Proving the ground-state spin of a seven-site cluster with 12 bonds as a hopping varies

The seven sites have one orbital each, and the 12 bonds are 1–2–…–7, 1–4, 1–7, 2–4, 2–5, 2–7 and 3–6. The Hamiltonian is H = −t Σ hᵢⱼ + Σ εᵢnᵢ + U Σ nᵢ↑nᵢ↓, where hᵢⱼ = Σσ (c†ᵢσ cⱼσ + h.c.) hops along a bond. Here t = 1 and U = 4, so energies are in units of t. The site energy εᵢ is −3 on site 4, and 0 elsewhere.

Let H(λ) be this Hamiltonian with the hopping on 6–7 multiplied by λ. E(S) is the finite model's lowest energy with six electrons and total spin S. Which spin is lowest at each point of 0.8 ≤ λ ≤ 1.6?

Lower bounds are rounded down, intervals where the spin is proved are rounded inwards, and those that contain a crossing outwards. Percentages come from the printed intervals.

Values on a grid prove nothing in between, but each E is a minimum of functions linear in λ, and so is concave. It therefore lies above the chord through any two lower bounds, between their points, and below the straight line ⟨H(λ)⟩ of any one trial state, whose slope is that state's hopping energy on the scaled bonds per unit λ. The lower bounds below come from verified Cholesky factorizations (the numbers of multiplets are 490 for S = 0 and 588 for S = 1; 0.7 s in all), and the lines from the lowest state at each point, rounded upwards.

λ | E(0) ≥ | line above E(0) | E(1) ≥ | line above E(1) | other spins ≥
0.8 | −9.4109 | −8.8883 − 0.653λ | −9.3650 | −8.8121 − 0.6908λ | −8.5107
1.05 | −9.5924 | −8.7533 − 0.799λ | −9.5821 | −8.5271 − 1.0046λ | −8.6522
1.1 | −9.6331 | −8.722 − 0.8281λ | −9.6333 | −8.4842 − 1.0444λ | −8.6840
1.2 | −9.7188 | −8.6555 − 0.8859λ | −9.7413 | −8.4053 − 1.1132λ | −8.7509
1.6 | −10.1180 | −8.3479 − 1.1062λ | −10.2295 | −8.1273 − 1.3138λ | −9.0591

The lines above E(1) from λ = 1.2 and 1.6 meet at λ ≈ 1.38584, at a height of −9.9480. The nearest rival chord, under E(0), is at −9.9043 there and clears both ends too, so S = 1 on that whole interval. Between λ = 1.05 and 1.1, the chord under E(1) minus the line −8.7533 − 0.799λ above E(0) goes from 0.01015 to −0.0011, which gives S = 0 from 1.05 up to 1.095. Between λ = 1.2 and 1.1, the chord under E(0) minus the line −8.4053 − 1.1132λ above E(1) goes from 0.02234 to −0.00328, which gives S = 1 from 1.2 down to 1.113. The points were chosen one at a time, each near the middle of a long stretch that was still open. Using every interval's chords and the lines from its two ends, they decide this much:

point added | proved | share of the range left open
0.8 and 1.6 | S = 0 on (0.8, 0.906); S = 1 on (1.341, 1.6) | 54%
1.2 | S = 0 on (0.8, 0.958); S = 1 on (1.135, 1.6) | 22%
1.05 | S = 0 on (0.8, 1.088); S = 1 on (1.115, 1.6) | 3.4%
1.1 | S = 0 on (0.8, 1.098); S = 1 on (1.1004, 1.6) | 0.30%

The singlet and the triplet cross somewhere in 1.0980 ≤ λ ≤ 1.1004. At λ = 1.1 their lines' slopes are −0.8281 and −1.0444, so raising λ favours the triplet.